Frustrating spins 1/2 on a 9-site fragment of the face-centred cubic lattice

All 9 sites have spin s = 1/2. H = Σ J Sᵢ·Sⱼ over 13 bonds:
J = 1 on 1–8, 2–8, 3–5, 4–5, 5–6, 5–7, 5–9, 6–8, 7–8
J = x on 1–6, 2–7, 3–9, 4–9
As x rises from 0, bound the first point x* at which the ground state's total spin changes.

Bounds are rounded outwards (lower ones down, upper ones up), and the intercepts and slopes of the states' lines are rounded up. Percentages come from the printed bounds.

Write H = A + xB. For x ≤ 0, Lieb–Mattis applies to the sublattices {1,2,3,4,6,7,9} and {5,8}, of spins 7×1/2 = 7/2 and 2×1/2 = 1, so S = 5/2. Let E be the lowest energy with S = 5/2, and F that of the other 4 sectors. Certified diagonalization (<0.1 s) gives, at x = 0:
S | multiplets | energy ≥ | slope ⟨B⟩ ≤
1/2 | 42 | −2.662 | 0.653
3/2 | 48 | −2.965 | 0.745
5/2 | 27 | −3.210 | 0.977
7/2 | 8 | −0.858 | 0.956
9/2 | 1 | 2.249 | 1.001

Split B into solvable pieces, with S(…) summing spins:
  S₉·S(3,4) ≥ −(1/2)×(1 + 1) = −1
  S₁·S₆ ≥ −(1/2)×(1/2 + 1) = −0.75; likewise S₂·S₇
So B ≥ −1 − 2×0.75 = −2.5. By Weyl, F ≥ −2.965 − 2.5x while E's state at x = 0 gives E ≤ −3.209 + 0.977x, so x* ≥ 0.244/3.477 ≥ 0.0701.

E and F are concave, so they lie above their chords and below their states' lines ⟨A⟩ + x⟨B⟩. The spin holds while one of E's lines is under F's chords, and has changed once one of F's lines is under E's chords. A coarse scan first finds the spin changed at x = 0.5, so start there.
x = 0.5: E ≥ −2.724 with line −3.207 + 0.968x, and F ≥ −2.983 (S = 3/2) with line −2.69 − 0.582x.
  −3.207 + 0.968x minus F's chord is −0.242 at 0 and 0.26 at 0.5, so x* ≥ 0.5×0.242/0.502 ≥ 0.241.
  −2.69 − 0.582x minus E's chord is 0.52 at 0 and −0.257 at 0.5, so x* ≤ 0.5×0.52/0.777 ≤ 0.335.
x = 0.3: E ≥ −2.918 with line −3.208 + 0.972x, and F ≥ −2.868 (S = 3/2) with line −2.697 − 0.567x.
  [0, 0.3] is safe: at worst, at 0.3, −2.916 < −2.868.
  −3.207 + 0.968x minus F's chord is −0.0486 at 0.3 and 0.26 at 0.5, so x* ≥ 0.3 + 0.2×0.0486/0.3086 ≥ 0.3314.
  −2.697 − 0.567x minus E's chord is 0.0509 at 0.3 and −0.2565 at 0.5, so x* ≤ 0.3 + 0.2×0.0509/0.3074 ≤ 0.3332.
x = 0.334: E ≥ −2.8842 with line −3.2085 + 0.9714x, and F ≥ −2.8868 (S = 3/2) with line −2.6964 − 0.5697x.
  −3.2085 + 0.9714x minus F's chord is −0.04908 at 0.3 and 0.0027476 at 0.334, so x* ≥ 0.3 + 0.034×0.04908/0.0518276 ≥ 0.3321.
  −2.6964 − 0.5697x minus E's chord is 0.05069 at 0.3 and −0.0024798 at 0.334, so x* ≤ 0.3 + 0.034×0.05069/0.0531698 ≤ 0.3325.

So 0.3321 ≤ x* ≤ 0.3325. The width is 0.12% of the lower end, and Weyl's bound reached 21% of that end. To first order in x, S = 3/2 would cross at (−2.965 + 3.21)/(0.977 − 0.745) ≈ 1.06. Classical spins start to cant near 0.333. Further diagonalization finds a ground state with S = 3/2 at x = 0.334 and 0.5; S = 1/2 at x = 1, 1.5, 2, 3, 5 and 10.